Free energy of a five-colour plaquette model on the square lattice

Each site of the infinite square lattice has one of the colours a, b, c, d, e. Counting the distinct colours in it, each 2×2 block has Boltzmann weight 2 with one colour, two colours or four colours; 1 with three colours. Bound κ = lim Z^(1/N), where Z sums these weights on a rectangle of N sites with free boundaries. The free energy per site is −kT ln κ.

Bounds are rounded outwards (lower ones down, upper ones up), and the gaps between them come from the printed numbers.

Let λₙ and μₙ be the growth factors of Z per row on an open strip and on a cylinder, with rows of n sites. Building Z column by column instead uses a matrix S that is symmetric, because the weights are mirror symmetric. Rayleigh's principle for S, with half of a strip as trial vector, gives κ^(n−m) ≥ λₙ/λₘ for odd m < n, and tr Sⁿ gives κⁿ ≤ μₙ for even n (Calkin–Wilf).

Each growth factor is the top eigenvalue of a transfer matrix T. Rows equivalent under spatial symmetry or any permutation of the states form one class. Entry (i, j) sums the weights of all rows of class j that can follow one of class i.

Strip of 1, on a alone: λ₁ = 5.
Strip of 2, on aa, ab: T = [10 28; 7 28], so λ₂ = 19 + √277 ≈ 35.643.
Cylinder of 2, joined both ways round, on aa, ab: T = [20 44; 11 44], so μ₂ = 32 + 2√157 ≈ 57.060.
Strip of 3, on aaa, aab, aba, abc: T = [20 112 44 120; 14 97 38 117; 11 76 44 114; 10 78 38 119] maps (39, 35, 32, 32) to (9948, 8901, 8145, 8144), so 8901/35 ≤ λ₃ ≤ 9948/39. Numerically, λ₃ ≈ 254.47.
Cylinder of 3, on aaa, aab, abc: T = [40 264 168; 22 198 156; 14 156 172] maps (37, 29, 26) to (13504, 10612, 9514), so 13504/37 ≤ μ₃ ≤ 10612/29. Numerically, μ₃ ≈ 365.86.
Cylinder of 4, on aaaa, aaab, aabb, aabc, abab, abac, abcd: T = [80 704 352 1344 140 624 408; 44 509 220 1080 86 495 474; 44 440 262 1116 80 414 492; 28 360 186 1079 68 438 448; 35 344 160 816 140 516 408; 26 330 138 876 86 513 438; 17 316 164 896 68 438 504] maps (14, 11, 11, 10, 9, 9, 9) to (36724, 28930, 28372, 25774, 23770, 23605, 23568), so 25774/10 ≤ μ₄ ≤ 23770/9. Numerically, μ₄ ≈ 2602.5.

Each eigenvalue lies between a Rayleigh quotient and the largest ratio (Tv)ᵢ/vᵢ of a positive vector (Collatz–Wielandt), and what follows uses those enclosures unrounded, or the exact values. The table takes the best m, and gives the least gap so far in ln κ over the estimated entropy, Δ ≈ 1.55 per site. The time at n = 5 includes finding μ₅.
n | m | κ ≥ | κ ≤ | gap/Δ | time
2 | 1 | 7.1286 | 7.5539 | 3.7% | <0.01 s
3 | 1 | 7.1340 | – | 3.7% | <0.01 s
4 | 3 | 7.1400 | 7.1425 | 0.023% | 0.02 s
5 | 3 | 7.1401 | – | 0.022% | 0.1 s
6 | 5 | 7.140133 | 7.140152 | 0.00017% | 0.6 s
7 | 5 | 7.140133 | – | 0.00017% | 0.7 s
8 | 7 | 7.14013339 | 7.14013356 | 1.5×10⁻⁶% | 25 s

Altogether 1.965731458 ≤ ln κ ≤ 1.965731483. With all weights raised to the powers 1 ∓ 0.0005, μ₈ gives κ ≤ 7.13863835 and κ ≤ 7.14162931. As ln κ is convex in that power, chords to κ ≥ 7.14013339 bound its slope, the mean log weight per site: 0.41881 ≤ ⟨ln w⟩ ≤ 0.41898. So the entropy has 1.54675 ≤ ln κ − ⟨ln w⟩ ≤ 1.54693.